The ground-state spin of Fe₆ as a sulfide-bridged prismane

Sites 1, 3, 5, 6 are Fe³⁺ (s = 5/2); sites 2, 4 are Fe²⁺ (s = 2). H = Σ J Sᵢ·Sⱼ over 12 bonds (model values, cm⁻¹):
J = 250 on 1–2, 1–3, 1–5, 2–3, 2–6, 3–4, 3–5, 4–5, 4–6
J = 200 on 1–6, 5–6
J = 50 on 2–4
Without diagonalizing, which total spin from 0 to 14 has the least energy E(S)? M is the total Sᶻ.

Bounds, including those in the coupled state's steps, are rounded outwards (lower ones down, upper ones up). Differences and the percentage come from the printed bounds.

Lieb–Mattis fails on the loop 1–2–3–1, with its 3 antiferromagnetic bonds. A best collinear state turns 2, 4, 5 down and frustrates 1–3, 1–6, 2–4, 4–5, for an energy −14887.5 + 2×4262.5 = −6362.5 and |M| = 1. Others tie with it at |M| = 4.

S(A) sums the spins on the sites A, and a ⊗ b → c gives the sizes of two spins and of their sum. In a coupled state Sᵢ acts as gᵢS(A) (projection theorem), with g = 1 at first. Joining A to B adds the energy K times the product S(A)·S(B), where K = Σ J gᵢgⱼ over the bonds between them:
  Align S(1,4) to 9/2: g = 4/9 for s = 2 and 5/9 for s = 5/2.
  Align S(2,5) to 9/2: g = 4/9 for s = 2 and 5/9 for s = 5/2.
  Align S(3,6) to 5: g = 1/2.
  S(1,4) with S(2,5), 9/2 ⊗ 9/2 → 5: product (30 − 24.75 − 24.75)/2 = −9.75, K = 2×250×(4/9)×(5/9) + 250×(5/9)×(5/9) + 50×(4/9)×(4/9) = 17050/81, energy < −2052.3; g scales by 1/2 and 1/2.
  S(1,2,4,5) with S(3,6), 5 ⊗ 5 → 0: product (0 − 30 − 30)/2 = −30, K = 2×250×(5/18)×(1/2) + 2×200×(5/18)×(1/2) + 4×250×(2/9)×(1/2) = 2125/9, energy −21250/3.
So min E ≤ −2052.3 − 21250/3 < −9135.6, with S = 0. A matrix-product state certifies E(0) ≤ −9511. Any sector with a lower bound above that is out.

Split H − 1055M into solvable pieces, whose minima add up to a lower bound. M′ is a piece's own M:
  50 S₁·S₅ − 100M′ is least at 5/2 ⊗ 5/2 → 1: 50×(−7.75) − 100×1 = −487.5
  15 S₃·S(2,4) − 40M′ is least at 5/2 ⊗ 4 → 5/2: 15×(−10) − 40×(5/2) = −250
  115 S₆·S(2,4) − 290M′ is least at 5/2 ⊗ 4 → 5/2: 115×(−10) − 290×(5/2) = −1875
  100 S(1,2,3)² − 400M′ is least at spin 1: 100×2 − 400×1 = −200; likewise S(3,4,5)²
  25 S(1,2,6)² − 100M′ is least at spin 1: 25×2 − 100×1 = −50; likewise S(4,5,6)²
  25 S(1,3,5)² − 115M′ is least at spin 3/2: 25×3.75 − 115×(3/2) = −78.75
  75 S(1,5,6)² − 340M′ is least at spin 3/2: 75×3.75 − 340×(3/2) = −228.75
  25 S(2,4,6)² − 125M′ is least at spin 3/2: 25×3.75 − 125×(3/2) = −93.75
  35 S(2,4)·S(3,6) − 100M′ is least at 4 ⊗ 5 → 2: 35×(−22) − 100×2 = −970
Bonds in several pieces get their full J: 200 + 50 = 250 on 1–2, 1–3; 150 + 2×50 = 250 on 1–5; 150 + 50 = 200 on 1–6; 200 + 35 + 15 = 250 on 2–3; 115 + 2×50 + 35 = 250 on 2–6 (and bonds equivalent by symmetry). The pieces' fields total 400 + 340 + 115 + 2×100 = 1055 on 1, 5; 400 + 290 + 125 + 2×100 + 40 = 1055 on 2, 4; 2×400 + 115 + 100 + 40 = 1055 on 3; 340 + 290 + 125 + 3×100 = 1055 on 6. Subtract the squares' s(s+1) terms, 9018.75. The sum is −487.5 − 250 − 1875 − 2×200 − 2×50 − 78.75 − 228.75 − 93.75 − 970 − 9018.75 = −13502.5, so at M = S, E(S) ≥ −13502.5 + 1055S. That reaches −9511 at S ≈ 3.78, and excludes S ≥ 4.

A moment bound minimizes ⟨H⟩ requiring only ⟨O†O⟩ ≥ 0 for spin polynomials O of a given degree (at degree 3, scalars and vectors on connected sites), and that S² acts as S(S+1) in the moments used. Optimality adds two facts about a sector's lowest state: ⟨[H, Sᵢ·Sⱼ×Sₖ]⟩ = 0, and ⟨[O, [H, O]]⟩ ≥ 0 for O = Σ c Sᵢ·Sⱼ. Certified bounds on E(S) (costs are for S = 0), with a dash where one wasn't run:
S | multiplets | degree 1 (9 moments, <0.1 s) ≥ | degree 2 (75, <0.1 s) ≥ | + optimality (75, <0.1 s) ≥ | + degree 3 (415, 13 s) ≥ | trial ≤
0 | 90 | −11134.0 | −9534.7 | −9527.0 | −9511.2 | −9511.0
1 | 255 | −11139.5 | −9418.1 | −9411.9 | −9399.9 | −9399.8
2 | 381 | −10827.5 | −9049.2 | – | – | –
3 | 454 | −10259.5 | −8427.1 | – | – | –
The spins not listed are already excluded.

Degree 1 removes none; degree 2 removes S = 1, 2 and 3. E(0) is enclosed to 0.2 cm⁻¹ (0.0021% of 9511). So the ground state has S = 0, and not the collinear 1 or 4. The lowest level of another spin lies between −9399.9 + 9511 = 111.1 and −9399.8 + 9511.2 = 111.4 cm⁻¹ higher.

Uncertified, symmetrized ⟨Sᵢ·Sⱼ⟩ at S = 0 in the last relaxation (trial state in brackets), for one bond of each symmetry class: −1.77 (−1.77) on 1–2, −2.75 (−2.75) on 1–3, −5.80 (−5.80) on 1–5, −2.67 (−2.67) on 1–6, −4.75 (−4.75) on 2–3, 1.12 (1.12) on 2–4, −4.83 (−4.83) on 2–6.